Four electrons on a sphere around a monopole

Four electrons move on a continuous sphere of radius R = 0.2 bohr, pierced evenly by two flux quanta (all Landau levels, no Zeeman term). In units of R and ħ²/mR², and with kinetic momenta π, H = Σ½πᵢ² + ΣV over six pairs, with V = 0.2/r along the chord r. E is the lowest level with S = 0, L = 2.

Bounds are rounded outwards (lower ones down, upper ones up); a tiny safety margin can shift even round values. Gaps come from the printed numbers.

Shells l = 1, 2, 3, 4, … have energies 0.5, 2.5, 5.5, 9.5, … This symmetry first occurs in the configuration (1)⁴, and has 1, 2, 6, 2, 4, 8, 2, … multiplets at kinetic energies 2, 4, 6, 7, 8, 9, 10, … So r ≤ 2 gives E ≥ 2 + 6 × 0.1 = 2.6.

In Legendre polynomials 1/r = ΣPₖ and r = 4/3 − (4/5)P₁ − (4/21)P₂ − (4/45)P₃ − … By exchange symmetry and angular momentum J, that state and the first of some other symmetries have these numbers of pairs.
pair | J | ⟨1/r⟩ = ⟨P₀⟩ + ⟨P₁⟩ + … | ⟨r⟩ | S = 0, L = 2 | S = 1, L = 1 | S = 0, L = 0 | S = 2, L = 2
(1)², antisymmetric | 1 | 1 − 1/4 − 1/20 = 7/10 | 54/35 | 3 | 4 | 3 | 3
(1)², symmetric | 0 | 1 − 1/2 + 1/10 = 3/5 | 12/7 | 1/3 | 1/3 | 4/3 | 0
(1)², symmetric | 2 | 1 + 1/4 + 1/100 = 63/50 | 198/175 | 8/3 | 5/3 | 5/3 | 0
(1)(2), antisymmetric | 1 | 1 − 3/10 + 1/10 − 3/35 = 5/7 | 164/105 | 0 | 0 | 0 | 3/5
(1)(2), antisymmetric | 2 | 1 + 1/15 − 1/5 − 1/35 = 88/105 | 416/315 | 0 | 0 | 0 | 1
(1)(2), antisymmetric | 3 | 1 − 2/15 − 4/35 − 1/245 = 110/147 | 3224/2205 | 0 | 0 | 0 | 7/5
For S = 0, L = 2, first order is 2 + 0.2 × (2.1000 + 0.2000 + 3.3600), so E ≤ 3.133. Bazley's V ≥ Π(ΠV⁻¹Π)⁻¹Π, with Π projecting on this configuration, puts 1/⟨r⟩ for ⟨1/r⟩, giving 2 + 0.2 × (1.9444 + 0.1944 + 2.3569) ≈ 2.899. The untouched levels start at 4, so E ≥ 2.899.

Projecting V + c on all products under a kinetic cut leaves the others above cut − 6c. For example 1/(V + 3.3) ≈ 0.287 − 0.0141P₁ − 0.0124P₂ − 0.0112P₃ − … Against Rayleigh–Ritz there, relative to the Coulomb shift 1.11:
cut | multiplets | c | lower | upper | gap | time
6 | 3 | 0.4 | 3.020 | 3.123 | 9.3% | 20 ms
9 | 15 | 0.9 | 3.056 | 3.116 | 5.4% | 70 ms
13 | 44 | 1.6 | 3.075 | 3.112 | 3.3% | 0.17 s
17 | 98 | 2.3 | 3.082 | 3.111 | 2.6% | 0.53 s
23 | 212 | 3.3 | 3.088 | 3.110 | 2.0% | 1.4 s
At the last cut c = 0 would give 3.054. Altogether 3.088 ≤ E ≤ 3.110. In the trial state's main configurations, the projected (and trial) state has weight 0.994 (0.993) in (1)⁴, 0.004 (0.005) in (1)³(2) and 0.001 (0.001) in (1)²(2)², and its pairs average P₁ ≈ −0.066 (−0.068), P₂ ≈ −0.019 (−0.020) and P₃ ≈ −0.003 (−0.003).

The same method encloses those other symmetries' lowest levels.
symmetry | first in | first order | lowest level | against E
S = 1, L = 1 | (1)⁴ | 2 + 0.2 × (2.8000 + 0.2000 + 2.1000) ≈ 3.020 | [2.989, 3.007] | 0.081 to 0.121 below
S = 0, L = 0 | (1)⁴ | 2 + 0.2 × (2.1000 + 0.8000 + 2.1000) ≈ 3.000 | [2.969, 2.986] | 0.102 to 0.141 below
S = 2, L = 2 | (1)³(2) | 4 + 0.2 × (2.1000 + 0.4286 + 0.8381 + 1.0476) ≈ 4.883 | [4.87991, 4.88062] | 1.76991 to 1.79262 above